An electron in a hexagonal nanocrystal with 19 facets

In nm, the crystal is cut out by z ≥ −1, x ≤ 2, x − z ≤ 2 and x + z ≤ 3, with their images under rotations by 60° about z. Bound the lowest eigenvalue λ of the continuum −∇² with hard walls, and the confinement energy 38.1λ/m meV for an effective mass of m = 0.25 electron masses.

Bounds are rounded outwards (lower ones down, upper ones up). Gaps, percentages and energies in meV come from the printed bounds.

facet | copies | corners | area | distance from (0, 0, 1/2) | copies×area/distance
z = −1 | 1 | (−1, −√3/3, −1), (0, −2√3/3, −1), (1, −√3/3, −1), (1, √3/3, −1), (0, 2√3/3, −1), (−1, √3/3, −1) | 2√3 | 3/2 | 4√3/3
x = 2 | 6 | (2, −2√3/3, 0), (2, 2√3/3, 0), (2, 2√3/3, 1), (2, −2√3/3, 1) | 4√3/3 | 2 | 4√3
x − z = 2 | 6 | (1, −√3/3, −1), (1, √3/3, −1), (2, 2√3/3, 0), (2, −2√3/3, 0) | √6 | 5√2/4 | 24√3/5
x + z = 3 | 6 | (2, −2√3/3, 1), (2, 2√3/3, 1), (0, 0, 3) | 4√6/3 | 5√2/4 | 32√3/5

The volume is √3 + 16√3/3 + 5√3 + 20√3/3 = 18√3, and a ball of that volume has a lower level (Faber–Krahn), so λ ≥ 2.589. A trial state that is constant on scaled copies of the surface gives λ ≤ π²Σ(area/distance)/(3×volume) ≈ π²×28.637/(3×31.177), at most 3.022.

The section at height z has the area S = 8√3 + 8√3 z + 2√3 z² for −1 ≤ z ≤ 0, 8√3 for 0 ≤ z ≤ 1 and 18√3 − 12√3 z + 2√3 z² for 1 ≤ z ≤ 3. By Faber–Krahn in the plane it costs at least V = (2.4048255…)²π/S, so the lowest level of −f″ + Vf is a lower bound. With each slab's least V, integrate −f″ + Vf = 2.33f downwards from f(3) = 0:

down to z | largest S | V ≥ | −f′/f
2.75 | 0.2165 | 83.9 | 9.23
2.5 | 0.8660 | 20.9 | 4.69
2.25 | 1.949 | 9.32 | 3.07
2 | 3.464 | 5.24 | 2.18
1.75 | 5.413 | 3.35 | 1.58
1.5 | 7.794 | 2.33 | 1.13
1.25 | 10.61 | 1.71 | 0.759
1 | 13.86 | 1.31 | 0.418
0.75 | 13.86 | 1.31 | 0.142
0.5 | 13.86 | 1.31 | −0.114
0.25 | 13.86 | 1.31 | −0.386
0 | 13.86 | 1.31 | −0.718
−0.25 | 13.86 | 1.31 | −1.20
−0.5 | 10.61 | 1.71 | −1.94
−0.75 | 7.794 | 2.33 | −3.79
−1 | 5.413 | 3.35 | −48

With no node, λ ≥ 2.33. Among states even under x → −x and y → −y, Liu's Crouzeix–Raviart bound (10503 faces) puts the first two levels above 2.52 and 5.18. Given the second, Lehmann–Goerisch turns each Ritz upper bound into a lower one, here with polynomials on 73 tetrahedra:

degree | functions | lower | upper | gap/upper | time
2 | 87 | 2.65 | 2.80 | 5.4% | 20 ms
3 | 304 | 2.7236 | 2.7312 | 0.28% | 30 ms
4 | 734 | 2.7269 | 2.7286 | 0.062% | 80 ms
6 | 2525 | 2.72778 | 2.72802 | 0.0088% | 0.4 s

With 2.72778 ≤ λ ≤ 2.72802, the energy is 415.713 to 415.751 meV, of which Faber–Krahn proves 95% and the slices 85%. The lowest level that is odd under x → −x lies in [5.2521, 5.2579], by the same method, so it is 384.66 to 385.60 meV higher.